Lower bounds from smaller clusters, for charges (+2, +2, −1, −3) of masses (5, 3, 1.5, 1)

Four point charges move in continuous three-dimensional space, with H = Σ pᵢ²/2mᵢ + Σᵢ<ⱼ qᵢqⱼ/rᵢⱼ and ħ = 1. Particles 1 to 4 have charges +2, +2, −1, −3 and masses 5, 3, 1.5, 1. E is the bottom of the spectrum, at zero total momentum. Labels such as 13 name groups of particles. Bound E by splitting H.

Bounds are rounded outwards (lower ones down, upper ones up). Gaps, and percentages of them, come from the printed numbers.

If H is split into pieces, E is at least the sum of their ground energies. An attraction −g/r with kinetic energy νk²/2, where the momentum k is conjugate to the separation, has the ground energy −g²/(2ν). An isolated pair has ν = 1/mᵢ + 1/mⱼ:
attracting pairs | g | ν | energy alone
13 | 2 | 13/15 | −30/13
14 | 6 | 1.2 | −15
23 | 2 | 1 | −2
24 | 6 | 4/3 | −13.5

Drop the repulsions (12, 34) and divide each particle's kinetic energy equally among its attractions. Rounded down, the pairs get ν₁₃ = 13/30; ν₁₄ = 0.6; ν₂₃ = 0.5; ν₂₄ = 2/3, so E ≥ −½[4/(13/30) + 36/0.6 + 4/0.5 + 36/(2/3)] ≥ −65.616. Better, particle 1 gives all to 14; 2 gives all to 24; 3 gives 0.5 to 13 and 0.5 to 23; 4 gives 0.57 to 14 and 0.43 to 24. Then ν₁₃ = ν₂₃ = 1/3; ν₁₄ = 0.77; ν₂₄ = 0.7633, and E ≥ −½[2 × 4/(1/3) + 36/0.77 + 36/0.7633] ≥ −58.959.

At zero total momentum p₁ can be eliminated, and any combination Σcₙpₙ with cⱼ − cᵢ = 1 (and c₁ = 0) is conjugate to the separation of i and j. A semidefinite program picks
k₁₃ = 0.19p₂ + p₃ + 0.11p₄, ν₁₃ = 0.485
k₁₄ = 0.45p₂ + 0.26p₃ + p₄, ν₁₄ = 0.955
k₂₃ = −0.25p₂ + 0.75p₃ − 0.08p₄, ν₂₃ = 0.503
k₂₄ = −0.53p₂ − 0.16p₃ + 0.47p₄, ν₂₄ = 1.025
To three decimals, Σνk² is 0.53p₂² + 0.859p₃² + 1.191p₄² + 0.393p₂·p₃ + 0.389p₂·p₄ + 0.389p₃·p₄, and twice the kinetic energy is 0.533p₂² + 0.867p₃² + 1.2p₄² + 0.4p₂·p₃ + 0.4p₂·p₄ + 0.4p₃·p₄. Unrounded, the latter minus the former is positive semidefinite. So E ≥ −½[4/0.485 + 36/0.955 + 4/0.503 + 36/1.025] ≥ −44.509.

A triple can also keep part of a repulsion. Each takes a positive part of the kinetic form, which fixes its three ν (rounded here, with their shares of the isolated values; the rest of each is spent in triples that lack that pair). Its energy is at least inf (hφ)/φ for its Hamiltonian h and any φ > 0 (Barta). Here log φ is a polynomial of 255 terms in compactified distances, and Bernstein expansions verify the infimum. With optimized shares:
134: potential −2/r₁₃ − 1.2/r₁₄ + 1.65/r₃₄, with ν₁₃ = 0.5767 (67%), ν₁₄ = 0.2295 (19%), ν₃₄ = 0.2842 (17%). Its pair 13 alone would have −3.468, and the triple is above −3.4994.
234: potential −2/r₂₃ − 1.02/r₂₄ + 1.35/r₃₄, with ν₂₃ = 0.6843 (68%), ν₂₄ = 0.2381 (18%), ν₃₄ = 0.2600 (16%). Its pair 23 alone would have −2.923, and the triple is above −2.9430.
124: potential −4.8/r₁₄ − 4.98/r₂₄ + 4/r₁₂, with ν₁₄ = 0.9627 (80%), ν₂₄ = 1.0782 (81%), ν₁₂ = 0.2143 (40%). Its pair 14 alone would have −11.97, and the triple is above −14.8348.
No attraction goes to 123. So E ≥ −3.4994 − 2.9430 − 14.8348 ≥ −21.278.

From above, 200 correlated Gaussians give E ≤ −20.358, in ball arithmetic. Relative to that energy:
pieces | E ≥ | gap | seconds
pairs, equal shares | −65.616 | 222% | –
pairs, tuned shares | −58.959 | 190% | –
pairs, mixed momenta | −44.509 | 119% | 0.02
triples | −21.278 | 4.5% | 47
Thus −21.278 ≤ E ≤ −20.358, from the row for triples. Triples close 96% of the gap that pairs leave.

The rest is uncertified. The triples' own trial energies add up to −21.182, so up to about 10% of their gap comes from bounding them, and the rest from the splitting. With the repulsions dropped, the best triples would give about −42.7. In the Gaussian state the repulsion is 10.0 (12) and 3.93 (34), or 58% of the pairs' gap of 24.151. Each triple's mean in that state exceeds its bound. The last column is the loss, relative to |E|, of the best splitting without that triple and its copies.
triple | mean | excess, over all copies | loss without it
134 | −3.1491 | 0.3503 | 7.4%
234 | −2.6037 | 0.3393 | 7.3%
124 | −14.6053 | 0.2295 | 71%

The relaxations' optimal ⟨1/r⟩, beside the Gaussian state's:
pairs | coupling | pairs' optimum | triples' optimum | Gaussians
12 | +4 | dropped | 2.3 | 2.51
13 | −2 | 4.12 | 2.0 | 1.47
14 | −6 | 6.28 | 4.3 | 4.44
23 | −2 | 3.98 | 2.0 | 1.47
24 | −6 | 5.85 | 3.6 | 3.69
34 | +3 | dropped | 1.3 | 1.31